Ground-state bootstrap of a loop of four Josephson junctions

Superconducting islands 1, 2 and 3 and the ground, 0, are joined by the junctions 1–0, 1–2, 2–3 (two pairs at a time) and 3–0 (area 2). A junction of the default area, 1, has capacitance C and Josephson energy 2, in units of e²/2C. A further capacitance 2C joins each of 1–2 and 2–3. H = 4nᵀc⁻¹n + V, where c is the capacitance matrix in units of C, nⱼ = −i ∂/∂φⱼ counts Cooper pairs, with no cut-off, and
  V = −2 cos φ₁ − 4 cos φ₃ − 2 cos(φ₁ − φ₂) − 2 cos(2φ₂ − 2φ₃).
Bound the ground energy E₀ on both sides.

Bounds, including derived ones, are rounded outwards (lower ones down, upper ones up). Gaps and growth factors come from the printed numbers.

Here c = [4, −3, 0; −3, 6, −3; 0, −3, 5], so the charging energy is (84n₁² + 120n₁n₂ + 72n₁n₃ + 80n₂² + 96n₂n₃ + 60n₃²)/39. The ground state is invariant under (φ₁, φ₂, φ₃) → (−φ₁, −φ₂, −φ₃). For an angle θ, write i[H, θ] = 2κm with [θ, m] = i, and V′ = i[m, V]. The stationarity of m sin tθ is the recursion 2κt⟨m cos tθ m⟩ = ⟨V′ sin tθ⟩ − ½κt³⟨cos tθ⟩. For instance, at t = 1:
  θ = φ₁: κ = 28/13, m = (7n₁ + 5n₂ + 3n₃)/7, V′ = (14 sin φ₁ + 12 sin φ₃ + 4 sin(φ₁ − φ₂) + 8 sin(2φ₂ − 2φ₃))/7
    ⟨m cos θ m⟩ = (91 − 98⟨cos φ₁⟩ + 26⟨cos φ₂⟩ − 91⟨cos 2φ₁⟩ − 78⟨cos(φ₁ + φ₃)⟩ + 78⟨cos(φ₁ − φ₃)⟩ − 26⟨cos(2φ₁ − φ₂)⟩ − 52⟨cos(φ₁ + 2φ₂ − 2φ₃)⟩ + 52⟨cos(φ₁ − 2φ₂ + 2φ₃)⟩)/392
  θ = φ₁ − φ₂: κ = 44/39, m = (6n₁ − 5n₂ − 3n₃)/11, V′ = (12 sin φ₁ − 12 sin φ₃ + 22 sin(φ₁ − φ₂) − 8 sin(2φ₂ − 2φ₃))/11
    ⟨m cos θ m⟩ = (429 + 234⟨cos φ₂⟩ − 242⟨cos(φ₁ − φ₂)⟩ − 234⟨cos(2φ₁ − φ₂)⟩ + 234⟨cos(φ₁ − φ₂ + φ₃)⟩ − 234⟨cos(φ₁ − φ₂ − φ₃)⟩ − 429⟨cos(2φ₁ − 2φ₂)⟩ + 156⟨cos(φ₁ + φ₂ − 2φ₃)⟩ − 156⟨cos(φ₁ − 3φ₂ + 2φ₃)⟩)/968

For a real periodic F, H is the local energy ε = (H exp F)/exp F plus a positive form in the operators ∂ⱼ − ∂ⱼF. Take
  F = 0.4 cos φ₁ + 0.9 cos φ₃ + 0.8 cos(φ₁ − φ₂) + 0.3 cos(2φ₂ − 2φ₃)
  ∂₁F = −0.4 sin φ₁ − 0.8 sin(φ₁ − φ₂)
  ∂₂F = 0.8 sin(φ₁ − φ₂) − 0.6 sin(2φ₂ − 2φ₃)
  ∂₃F = −0.9 sin φ₃ + 0.6 sin(2φ₂ − 2φ₃)
  ε = (−2651 − 2220 cos φ₁ − 384 cos φ₂ − 5100 cos φ₃ + 336 cos 2φ₁ + 648 cos(φ₁ + φ₃) − 648 cos(φ₁ − φ₃) − 2140 cos(φ₁ − φ₂) + 1215 cos 2φ₃ + 384 cos(2φ₁ − φ₂) − 432 cos(φ₁ − φ₂ + φ₃) + 432 cos(φ₁ − φ₂ − φ₃) − 324 cos(2φ₂ − φ₃) + 704 cos(2φ₁ − 2φ₂) − 192 cos(φ₁ + φ₂ − 2φ₃) − 1260 cos(2φ₂ − 2φ₃) + 288 cos(φ₁ + 2φ₂ − 2φ₃) − 288 cos(φ₁ − 2φ₂ + 2φ₃) + 324 cos(2φ₂ − 3φ₃) + 192 cos(φ₁ − 3φ₂ + 2φ₃) + 396 cos(4φ₂ − 4φ₃))/1950
A sum of squares proves ε ≥ −5.7, so E₀ ≥ −5.7.

At level L, an operator O combines products of up to L of V's exponentials, and of up to L − 1 with one nⱼ. Every state has ⟨O†O⟩ ≥ 0, and the ground state is stationary and has ⟨O†[H, O]⟩ ≥ 0 too. The least and greatest ⟨H⟩ that they allow bound E₀, by exactly checked semidefinite duals. The gap is from the lower bound to the best trial energy, relative to the energy gained from V, −E₀ ≈ 4.94.

L | operators | lower, from ⟨O†O⟩ alone | lower | upper | gap | seconds
1 | 12 | −5.67 | −5.46 | none | 0.11 | 0.07
2 | 68 | −4.982 | −4.960 | −1.75 | 0.0051 | 11

Trial states give E₀ ≤ −3.55 (a product state) and E₀ ≤ −4.935 (all |nⱼ| ≤ 9). With constraints left out at level 2:

restriction | lower | distance from the best trial energy grows by
no exponential multiplies an nⱼ | −5.06 | ×5.0
no new operator uses φ₁ | −5.05 | ×4.6
no new operator uses 2φ₂ − 2φ₃ | −5.05 | ×4.6

The constraints bound other means too. The last two columns are uncertified.

mean of | certified at level 2, with ⟨H⟩ ≤ the trial energy | an optimum of ⟨O†O⟩ ≥ 0 at level 1 | product state
cos φ₁ | [0.678, 0.715] | 0.72 | 0.70
cos(φ₁ − φ₂) | [0.755, 0.785] | 0.78 | 0.42
cos(2φ₂ − 2φ₃) | [0.467, 0.524] | 0.55 | 0.094
cos φ₃ | [0.787, 0.802] | 0.80 | 0.80

O = −sin(φ₁ − φ₂) has zero mean, ⟨O[H, O]⟩ ≤ 0.782 and ⟨O²⟩ ≥ 0.307, so E₁ − E₀ ≤ 2.548 (diagonalization gives 1.988). Second-order perturbation theory gives −8.34, which is provably too low. The harmonic approximation min V + ½Σω, with min V ≈ −10 and ω ≈ 2.66, 4, 4.52, gives −4.41, which is provably too high.